⁴³Ar in the d3/2–f7/2 shell model with a Gaussian force, spin 1/2

⁴³Ar is modelled as two protons and nine neutrons outside an inert ³²S core, in the finite basis of the orbits 0d3/2 and 0f7/2 at ε = 0 and 2.9 MeV. They interact only through the force v exp(−r₁₂²/(0.6 b)²), for oscillator orbitals of length b, with v = −72, −48, 0 and 0 MeV in triplet-even, singlet-even, triplet-odd and singlet-odd states. Bound E, the lowest of the 69 levels with spin I = 1/2 and either parity.

Bounds are rounded outwards (lower ones down, upper ones up). Gaps come from the printed numbers.

Diagonal elements of the interaction V, in MeV:
d3/2–d3/2, J = 0…3: −1.09, −1.09, −0.25, −1.37
d3/2–f7/2, J = 2…5: −2.19, −0.88, −0.58, −1.30 (T = 0) and −0.01, −0.18, −0.005, −0.72 (T = 1)
f7/2–f7/2, J = 0…7: −1.41, −1.14, −0.40, −0.63, −0.21, −0.63, −0.13, −1.36
Between J = 0 pairs in d3/2, f7/2, V ≈ [−1.09, −1.11; −1.11, −1.41].

Average over all determinants of protons (d3/2)², neutrons (d3/2)⁴ (f7/2)⁵. Pair counts times means of the unrounded V, isospin 0 then 1, are 5·(−1.2847) + 10·(−0.3938) for d3/2–d3/2, 5·(−1.1458) + 25·(−0.2901) for d3/2–f7/2 and 10·(−0.2489) for f7/2–f7/2. With Σε = 14.5, this centroid, taken without regard to spin, is −11.33.

H is the sum over 55 pairs of V + (ε₁ + ε₂)/10, whose lowest eigenvalues, with their (J, T), are at least −2.083 (0⁺, 1), −1.902 (2⁻, 0), −1.735 (1⁺, 0) and −1.455 (3⁺, 0). So E ≥ 55·(−2.083) ≥ −114.57. By Sasaki's bound one pair state holds at most (11 − 1)/2 = 5 pairs, so filling the multiplets gives E ≥ 15·(−2.083) + 25·(−1.902) + 15·(−1.735) ≥ −104.82.

Minimizing ⟨H⟩ over two-body density matrices that obey necessary conditions gives a lower bound. Coupled to good angular momentum, the matrix has 24 entries, with ⟨I²⟩ = 3/4 and ⟨T²⟩ ≥ 63/4. D, Q and G require ⟨O†O⟩ ≥ 0 for O = aa, a†a† and a†a, and T1 and T2 require ⟨O†O + OO†⟩ ≥ 0 for a†a†a† and a†a†a, in blocks labelled by the rank, parity and isospin of O. Where a row's optimum clearly violates a block not yet imposed, one is named. The last row gives up isospin averaging, to fix exactly Z = 2 valence protons.
conditions | blocks, largest size | E ≥ | gap | violated eigenvalue | time
D | 16, 2 | −80.55 | 2904% | G(1⁺, 0): −6.3 | 10 ms
DQ | 32, 2 | −69.02 | 2420% | G(1⁺, 0): −2.9 | 30 ms
DG | 40, 2 | −18.92 | 315% | Q(4⁻, 0): −0.050 | 30 ms
DQG | 56, 2 | −18.47 | 296% | T2(5/2⁻, 1/2): −0.25 | 40 ms
+T1 | 89, 7 | −16.68 | 221% | T2(3/2⁻, 1/2): −0.072 | 80 ms
+T2 | 128, 20 | −15.98 | 191% | – | 0.2 s
+sharp Z | 142, 40 | −14.63 | 134% | – | 0.7 s
From above, diagonalization in the better parity sector (678 states, 0.4 s) gives −11.43. So −14.63 ≤ E ≤ −11.43 MeV, with the lower bound from the +sharp Z row, whose own certificate isn't printed. Gaps to that upper bound are shares of 2.38 MeV, the depth of V's lowest eigenvalue.

In the trial state, the DQG certificate's squares make up its gap of 7.04 MeV (G 70%, Q 17%, D 13%). Of its 24 G blocks, these matter most. Listed, from unrounded values, are the lowest eigenvalue at the DQ optimum, the MeV lost if the block is dropped, its squares' value in the trial state, and the main transitions in its leading square.
block | eigenvalue | loss | value | transitions
(3⁺, 0) | −2.64 | 2.3 | 0.79 | 69% f7/2→f7/2, 31% d3/2→d3/2
(2⁻, 0) | −2.86 | 2.2 | 0.24 | 94% f7/2→d3/2, 6% d3/2→f7/2
(5⁺, 0) | −1.42 | 0.95 | 0.64 | 100% f7/2→f7/2
(4⁻, 0) | −1.99 | 0.76 | 0.13 | 99% f7/2→d3/2
(1⁺, 0) | −2.94 | 0.73 | 1.00 | 69% d3/2→d3/2, 31% f7/2→f7/2
(5⁻, 0) | −1.93 | 0.096 | 0.51 | 72% f7/2→d3/2, 28% d3/2→f7/2
(1⁺, 1) | −1.24 | 0.071 | 0.68 | 81% d3/2→d3/2, 19% f7/2→f7/2
(2⁺, 0) | 2.58 | 0.055 | 0.35 | 57% d3/2→d3/2, 43% f7/2→f7/2

The orbits' occupations (uncertified), and the number of pairs in the fullest J = 0 isotriplet:
optimum | d3/2 | f7/2 | pairs
DQ | 4.00 | 7.00 | 27.20
DQG | 5.60 | 5.40 | 2.77
+T1 | 6.00 | 5.00 | 2.53
+T2 | 6.14 | 4.86 | 2.44
diagonalization | 5.95 | 5.05 | 1.48

The lowest level of each of these spins, with the same H, has these two lower bounds and upper bound:
I | DQG | +T2, proton number fixed exactly | E ≤
1/2 | −18.47 | −14.63 | −11.43
3/2 | −18.42 | −14.56 | −12.93
5/2 | −18.34 | −14.41 | −13.39
7/2 | −18.23 | −14.21 | −13.75
9/2 | −18.08 | −13.93 | −12.71
11/2 | −17.88 | −13.59 | −12.96
13/2 | −17.62 | −13.16 | −11.26
These figures can't order I = 1/2, 3/2, 5/2 or 9/2 against I = 7/2. Above the I = 7/2 level, I = 11/2 lies at 0.16 to 1.25 and I = 13/2 lies at 0.59 to 2.95 MeV.